Quantum bond vibrations in a C₂₀H₁₄ skeleton with three six-membered rings and one eight-membered ring

In a Su–Schrieffer–Heeger model without Coulomb terms, 20 π electrons in all, each of spin ½, move on 20 carbon atoms, bonded along 1–2–3–4–5–6–7–8–9–10–1, 3–8, 5–14–13–12–11–6, 12–20–19–18–17–16–15–13. The one-electron matrix h has −t on each of the 23 bonds, and each t is the coordinate of its own untruncated oscillator, with the potential (t − 1)²/κ and the quantum ω. In units of an unstrained bond's hopping, κ = 0.4 and ω = 0.2. Enclose the ground energy E, counted from the free oscillators' zero-point energy.

Bounds are rounded outwards (lower ones down, upper ones up), and both terms of a bond's energy are rounded so as to lower it. The tables' gaps come from the printed numbers.

At t = 1, det(x + h) = (x¹⁰ − 5x⁹ + x⁸ + 27x⁷ − 25x⁶ − 49x⁵ + 54x⁴ + 35x³ − 34x² − 9x + 3)(x¹⁰ + 5x⁹ + x⁸ − 27x⁷ − 25x⁶ + 49x⁵ + 54x⁴ − 35x³ − 34x² + 9x + 3). The occupied Hückel levels are −2.461, −2.182, −1.823, −1.555, −1.509, −1.343, −1.104, −0.953, −0.438, −0.211, which before rounding give −27.157. A Lewis structure that doubles 1–2, 3–4, 5–14, 6–11, 7–8, 9–10, 12–20, 13–15, 16–17, 18–19, at t = 1.4, gives E ≤ −10·2.4 = −24.

At any geometry the electrons' energy is at least −tr|X|, with X = h − μ, and tr|X| ≤ tr(A + XA⁻¹X)/2 for every matrix A > 0. That is quadratic in the t's, so H lies above a set of softened harmonic oscillators. For μ = 0 and a diagonal A, each atom adds −A/2. A bond gains −ct², with c the mean of 1/A on its two atoms, and its ground energy is −c/(1 − κc) + (ω/2)(√(1 − κc) − 1).
A = 1.9, as in McClelland's bound, gives E ≥ −20·0.95 − 23(0.6667 + 0.0112) = −34.5917. Better, take A = 1.8 on the 14 atoms with two bonds and 2.2 on the six atoms with three bonds:
eight bonds of type 2–2: c = 5/9, 1 − κc = 7/9, energy −0.7143 − 0.0119
twelve bonds of type 2–3: c = 50/99, 1 − κc = 79/99, energy −0.633 − 0.0107
three bonds of type 3–3: c = 5/11, 1 − κc = 9/11, energy −0.5556 − 0.0096
So E ≥ −(14·1.8 + 6·2.2)/2 − 8·0.7262 − 12·0.6437 − 3·0.5652 = −34.4296.

From above, relaxing the bonds to t = 1 + κp, with p the bond order, moves the levels to −3.02, −2.68, −2.26, −1.95, −1.86, −1.68, −1.33, −1.21, −0.58, −0.38, at an elastic cost of 3.381. From the unrounded levels, that determinant gives E ≤ −30.509, and mixing in states with one phonon and one electron–hole pair gives E ≤ −30.602 (30 ms). The unrounded levels' HOMO–LUMO gap goes from 0.422 to 0.757. The tables give upper minus lower bound relative to the upper bound's gain over Hückel, here 3.445. The choice A = |X|, with μ at the Fermi level, makes the inequality exact at one geometry. At the relaxed one its diagonal is 1.67, 1.61, 1.97, 1.53, 1.96, 1.96, 1.53, 1.97, 1.61, 1.67, 1.54, 1.92, 1.92, 1.54, 1.54, 1.61, 1.58, 1.58, 1.61, 1.54. The first two rows are worked above, and each later bound is a separate certificate with a full matrix A.
A | E ≥ | gap
a number | −34.5917 | 116%
by number of bonds | −34.4296 | 111%
|X| with every t ≈ 1.24 | −31.263 | 19%
|X| at the relaxed geometry | −30.949 | 10%
optimized (20 ms) | −30.936 | 9.7%

At the relaxed geometry the comparison potential touches the true one and is convex, so for classical nuclei that geometry is the global minimum (to 10⁻⁶ in energy). The optimized A leaves frequencies of 0.66 to 0.90 times ω. Against the determinant it loses 0.427, 2.9% of that in the potential's minimum and 97.1% in zero-point energy, while the phonon admixture gains 0.093. Uncertified:
bonds | Hückel p | relaxed t | mean t in the lower bound
1–2, 9–10 | 0.72 | 1.30 | 1.29
1–10 | 0.60 | 1.23 | 1.23
2–3, 8–9 | 0.55 | 1.21 | 1.21
3–4, 7–8 | 0.58 | 1.23 | 1.23
3–8 | 0.50 | 1.20 | 1.20
4–5, 6–7 | 0.63 | 1.26 | 1.25
5–6 | 0.48 | 1.19 | 1.19
5–14, 6–11 | 0.51 | 1.20 | 1.20
11–12, 13–14 | 0.71 | 1.29 | 1.28
12–13 | 0.45 | 1.18 | 1.17
12–20, 13–15 | 0.42 | 1.15 | 1.17
15–16, 19–20 | 0.78 | 1.33 | 1.31
16–17, 18–19 | 0.50 | 1.18 | 1.19
17–18 | 0.75 | 1.32 | 1.30

one change | range of relaxed t | E ≥, relaxed A | E ≥, optimized A | E ≤ | gap
ω = 0.03 | as above | −30.576 | −30.576 | −30.524 | 1.5%
ω = 0.3 | as above | −31.169 | −31.140 | −30.642 | 14%
ω = 0.5 | as above | −31.608 | −31.533 | −30.713 | 23%
ω = 1 | as above | −32.707 | −32.450 | −30.851 | 43%
κ = 0.1 | 1.04 to 1.08 | −28.120 | −28.117 | −28.017 | 12%
κ = 0.2 | 1.08 to 1.16 | −29.071 | −29.065 | −28.878 | 11%
κ = 0.3 | 1.12 to 1.24 | −30.013 | −30.003 | −29.740 | 10%
κ = 1.2 | 1.37 to 2.07 | −38.329 | −38.302 | −37.569 | 7.0%
κ = 1.5 | 1.43 to 2.36 | −41.086 | −41.055 | −40.217 | 6.4%